Two strictly correlated electrons in a dot of 8 squares

In the continuous plane, the density ρ is constant on unit squares, listed with their lowest corners: A (2,0) 0.2, B (1,1) 0.7, C (2,1) 0.3, D (1,2) 0.3, E (2,2) 0.2, F (0,3) 0.1, G (1,3) 0.1, H (1,4) 0.1. Pairs at distance d repel with w = 1/d. V is the least mean repulsion of any plan, a joint distribution of the 2 positions with density ρ.

Bounds on V are rounded outwards (lower ones down, upper ones up). Gaps come from the printed numbers.

With ∫rρ = (3.6, 4) and ∫r²ρ ≈ 17.33, the mean d² of a pair is at most about 2(17.33 − 28.96/2) = 5.70, which would need a fixed centre of mass. As w is falling and convex in d², V ≥ 0.418.

A plan on cell centres becomes a continuous one, with the same distances, when all particles slide together across their cells. This one gives V ≤ 0.624:
probability | cells | d² | repulsion, rounded
0.2 | AB | 2 | 0.7071
0.2 | BE | 2 | 0.7071
0.1 | BF | 5 | 0.4472
0.1 | BG | 4 | 0.5000
0.1 | BH | 9 | 0.3333
0.3 | CD | 2 | 0.7071

For a lower bound, take any plan and round each coordinate up or down at random, independently and without bias, to a mesh of spacing h. That adds a variance of h²/6 on average, so if w″ ≤ κ the repulsion rises by at most κh²/6 for each pair and axis, or κh²/3 in all. Lowering 1/d to (3c² − d²)/(2c³) for d < c makes κ = 2/c³. Whatever the plan, each cell's weight goes equally to its corners, giving node occupations m. So for any potential u on the nodes, the rounded plan costs at least the mesh bound, Σmu + min(repulsion − Σu), minimized over all their configurations. For h = 1 and c = 2, with an optimal u rounded:
y = 0, x = 2, 3: m = 0.05, 0.05; u = 0.173, 0.131
y = 1, x = 1, 2, 3: m = 0.175, 0.3, 0.125; u = 0.287, 0.34, 0.225
y = 2, x = 1, 2, 3: m = 0.25, 0.375, 0.125; u = 0.34, 0.434, 0.277
y = 3, x = 0, 1, 2, 3: m = 0.025, 0.125, 0.15, 0.05; u = 0.131, 0.225, 0.277, 0.184
y = 4, x = 0, 1, 2: m = 0.025, 0.075, 0.05; u = 0.037, 0.094, 0.111
y = 5, x = 1, 2: m = 0.025, 0.025; u = 0, 0.017
Rounded down, Σmu is 0.5740 and the minimum is −0.118, with particles at (2, 2) and (2, 2).

Finer meshes, with upper bounds from sliding plans across cells of side h (the best of which stands for V in gap/V), give
h | nodes | c | mesh bound | κh²/3, rounded up | V ≥ | V ≤ | gap/V | time
1 | 17 | 2 | 0.456 | 0.084 | 0.372 | 0.624 | 49% | 0.02 s
1/2 | 49 | 1.8 | 0.493 | 0.029 | 0.464 | 0.533 | 13% | 0.02 s
1/3 | 97 | 1.8 | 0.499 | 0.013 | 0.486 | 0.522 | 7.0% | 0.04 s
1/4 | 161 | 1.7 | 0.5056 | 0.0085 | 0.4971 | 0.5176 | 4.0% | 0.08 s
1/6 | 337 | 1.7 | 0.5075 | 0.0038 | 0.5037 | 0.5149 | 2.2% | 0.2 s
1/8 | 577 | 1.6 | 0.5106 | 0.0026 | 0.5080 | 0.5139 | 1.1% | 0.6 s

Averages over the finest plan (uncertified):
one electron in | its partner's position | distance
A, around (2.5, 0.5) | (1.6, 2.2) | 1.9
B, around (1.5, 1.5) | (2.1, 2.7) | 2.0
C, around (2.5, 1.5) | (1.0, 2.3) | 1.9
D, around (1.5, 2.5) | (2.2, 0.9) | 1.8
E, around (2.5, 2.5) | (1.3, 1.3) | 1.8
F, around (0.5, 3.5) | (2.1, 1.7) | 2.4
G, around (1.5, 3.5) | (1.8, 1.3) | 2.2
H, around (1.5, 4.5) | (1.7, 1.7) | 2.9